Zero-point isotope shift between ¹¹⁵In¹¹³In and ¹¹⁵In₂

The ³Π state of ¹¹⁵In¹¹³In, not rotating and with electron spin ignored, is modelled in cm⁻¹ on the whole line by

H = −0.3581842 d²/dx² + V, V = 9730y² + 1100y⁴ − 500y⁵, y = 1 − e⁻ˣ < 1.

Here x = 1.1(r − 3.009) for a bond length r in Å, and the reduced mass 56.9476 u gives the kinetic coefficient K = 0.3581842. V was fitted to CCSD(T)/def2-TZVPP energies from 2.82 to 3.49 Å (rms error 0.5 cm⁻¹ about its unrounded minimum) and made to keep a single well outside that range; the rounded numbers define H.

For ¹¹⁵In₂ (reduced mass 57.45194 u) V is the same and K = 0.3550399. With E(K) the lowest eigenvalue, bound Δ = E(0.3581842) − E(0.3550399), and the rms spread of r in ¹¹⁵In¹¹³In. All claims are about this model, not about experiment.

Bounds, including derived ones and any figure marked "at least", are rounded outwards (lower ones down, upper ones up). Percentages of Δ come from the printed bounds, and ⟨V⟩ is the printed upper bound less the kinetic energy.

Sturm's theorem gives V ≥ 9737y² − 0.012, a Morse curve, so at each K used below

E(K) ≥ √(9737K) − K/4 − 0.012.

This is 58.9546 for ¹¹⁵In¹¹³In and 58.6956 for ¹¹⁵In₂. The state exp(−px − be⁻ˣ) has kinetic energy Kp/2. For ¹¹⁵In¹¹³In, p = 164.5 and b = 165 give 29.4606505 and ⟨V⟩ ≈ 29.5151596, so E ≤ 58.9758101, with energy variance 0.002965. For ¹¹⁵In₂, p = 165.2 and b = 165.7 give 29.3262957 and ⟨V⟩ ≈ 29.3903453, so E ≤ 58.7166410, with energy variance 0.002968. From V ≥ 9700y², the next levels are at least 176 and 175.2. Temple's inequality subtracts 0.002965/117.02 and 0.002968/116.48, leaving the lower bounds 58.9757847 and 58.7166154.

Subtracting gives 0.237 ≤ Δ ≤ 0.281 with the Morse bound. But H is linear in K, so E(K) is concave, and the slope Δ/0.0031443 lies between those of chords reaching a distance h further out on either side, to fictitious masses. Errors in E are then multiplied by 0.0031443/h, while curvature costs more as h grows. With h = 0.01, the Morse formula gives E(0.3681842) ≥ 59.7709 and E(0.3450399) ≥ 57.8642, so

(59.7709 − 58.9758101)/0.01 ≤ Δ/0.0031443 ≤ (58.716641 − 57.8642)/0.01, or 0.250 ≤ Δ ≤ 0.269.

The table repeats this with three grades of bound on E, each also calculated at the fictitious masses. The last multiplies the trial state by a sextic in y (5 ms per mass), which gives [58.9758034, 58.9758035] and [58.7166344, 58.7166345] for the two real ones.

Δ from | Morse | Temple | Temple, 7 functions
subtraction | [0.237, 0.281] | [0.259143, 0.259195] | [0.2591689, 0.2591691]
h = 0.2 | [0.229, 0.314] | [0.229, 0.313] | [0.229, 0.313]
h = 0.05 | [0.248, 0.271] | [0.250, 0.270] | [0.250, 0.270]
h = 0.01 | [0.250, 0.269] | [0.2568, 0.2617] | [0.2568, 0.2617]
h = 0.004 | [0.241, 0.277] | [0.2578, 0.2606] | [0.2578, 0.2605]
h = 0.0007 | [0.16, 0.36] | [0.2583, 0.2601] | [0.2584, 0.2599]

With the Morse bound, chords at h = 0.01 narrow the width from 17% of Δ to 7.3%. With Temple's, subtraction (0.020% of Δ) beats the best chords (0.69%, at h = 0.0007). With 7 functions, subtraction (7.7×10⁻⁵% of Δ) beats the best chords (0.58%, at h = 0.0007). The table's best ends give 0.2591689 ≤ Δ ≤ 0.2591691 cm⁻¹. The harmonic rule √9730·(√0.3581842 − √0.3550399) = 0.259689 is too high by at least 0.00051; less the Morse term 0.0031443/4 it is 0.258903, too low by at least 0.00026.

The slope dE/dK is ⟨−d²/dx²⟩. Chords to K = 0.3581842 ± 0.0004, with 11 functions, put it between 82.22 and 82.267, so Heisenberg's inequality gives Var x ≥ 1/(4·82.267). In the other direction, the sum rule Σₙ(Eₙ − E₀)|x₀ₙ|² = 0.3581842 gives Var x ≤ 0.3581842/(E₁ − E₀). From V ≥ 9800y² − 2, E₂ ≥ 291, and Lehmann's method with 10 functions proves E₁ − E₀ ≥ 117.473. Dividing by the scale 1.1 Å⁻¹, the rms spread of r in ¹¹⁵In¹¹³In lies in [5.0114, 5.0199] pm. A grid solution has 5.0160 pm, with 0.31% of the sum rule beyond n = 1 (both uncertified). The harmonic value 5.00715 pm is too low by at least 0.0042 pm.

Gaps and ratios use the printed bounds unless stated. Intermediate decimals and uncertified values are each rounded from full precision.